Extinction rate of two strains with mutation

Each site of an infinite chain is empty (0) or holds a particle (of strain A or B). Strings of adjacent sites change as follows:
A → 0 at rate 1
B → 0 at rate 2
A → B at rate 1.5
B → A at rate 1
A0 → AA and 0A → AA at rate 0.25 each
B0 → BB and 0B → BB at rate 1 each
Bound the gap α above the empty state: the supremum of the rates at which the mean particle number decays exponentially from every finite start.

Bounds are rounded outwards (lower ones down, upper ones up). Percentages come from the printed bounds.

Let [w] count the occurrences of a pattern w, with * for any site, and let a prime denote the expected rate of change. Empty sites can be eliminated, as in [A0] = [A] − [AA] − [AB]. Then
[A]′ = −2[A] + [B] − 0.5[AA] − 0.25[AB] − 0.25[BA]
[B]′ = 1.5[A] − [B] − [AB] − [BA] − 2[BB]
[AA]′ = 0.5[A] − 5.5[AA] + 0.75[AB] + 0.75[BA] + 0.5[A*A] − 0.5[AAA] − 0.5[ABA]
[AB]′ = 1.5[AA] − 5.5[AB] + [BB] + 1.25[A*B] − 1.25[AAB] − 1.25[ABB]
[BA]′ = 1.5[AA] − 5.5[BA] + [BB] + 1.25[B*A] − 1.25[BAA] − 1.25[BBA]
[BB]′ = 2[B] + 0.5[AB] + 0.5[BA] − 8[BB] + 2[B*B] − 2[BAB] − 2[BBB]

Lower bounds. These equations need not close. It is enough to find a combination F, at least a multiple of the particle number, with F′ ≤ −γF in every finite configuration; then α ≥ γ.
- F = 41[A] + 50[B] has F′ = −7[A] − 9[B] − 20.5[AA] − 60.25[AB] − 60.25[BA] − 100[BB]. On the configurations A, B, AA, AB, BA, BB, −F′/F is 0.17, 0.18, 0.42, 0.84, 0.84, 1.18. In general −F′ − 0.17F = 0.03[A] + 0.5[B] + 20.5[AA] + 60.25[AB] + 60.25[BA] + 100[BB] ≥ 0, so α ≥ 0.17.
- F = 100[A] + 97[B] − 32[AA] − 34[AB] − 34[BA] − 36[BB] = 68[A] + 61[B] + 32[0A] + 34[0B] + 2[B0] has F′ = −70.5[A] − 69[B] + 24[AA] + 23[AB] + 23[BA] + 26[BB] − 16[A*A] − 42.5[A*B] + 16[AAA] + 42.5[AAB] + 16[ABA] + 42.5[ABB] − 42.5[B*A] − 72[B*B] + 42.5[BAA] + 72[BAB] + 42.5[BBA] + 72[BBB]. On the configurations A, B, AA, AB, BA, BB, −F′/F is 0.71, 0.71, 0.70, 0.71, 0.71, 0.71. In general −F′ − 0.68F = 0.26[A] + 1.52[B] + 1.52[0B] + 2.24[A0] + 3.88[AB] + 0.12[BA] + 16[A0A] + 42.5[A0B] + 42.5[B0A] + 72[B0B] ≥ 0, so α ≥ 0.68.

Upper bounds. Ending the process once its particles span more than 2 sites only speeds the decay. The shapes A, B, AA, AB, BA, BB then have the generator G = [[−3,1.5,0.5,0,0,0], [1,−5,0,0,0,2], [2,0,−5.5,1.5,1.5,0], [2,1,1,−6.75,0,1.5], [2,1,1,0,−6.75,1.5], [0,4,0,1,1,−8]]. The vector f = (43, 28, 50, 39, 39, 29) has −Gf = (62, 39, 72, 55.75, 55.75, 42) ≤ 1.45f, so α ≤ 1.45. Widths 1, 2, 3, 5, 7 with f optimized give 2.42, 1.43, 1.06, 0.814, 0.758 (the last in 2 s).

An F with F′ ≥ −γF likewise gives α ≤ γ. Linear programs over the patterns up to each length, verified in integers, give:
length | α ≥ | α ≤ | seconds
1 | 0.177 | 1.50 | 0.2
2 | 0.708 | 0.966 | 0.2
3 | 0.733 | 0.834 | 0.3
4 | 0.737 | 0.782 | 0.8
5 | 0.738 | 0.759 | 8

So 0.738 ≤ α ≤ 0.758, a width of 2.6% of the upper bound. Counts of single sites reach 23% of the upper bound.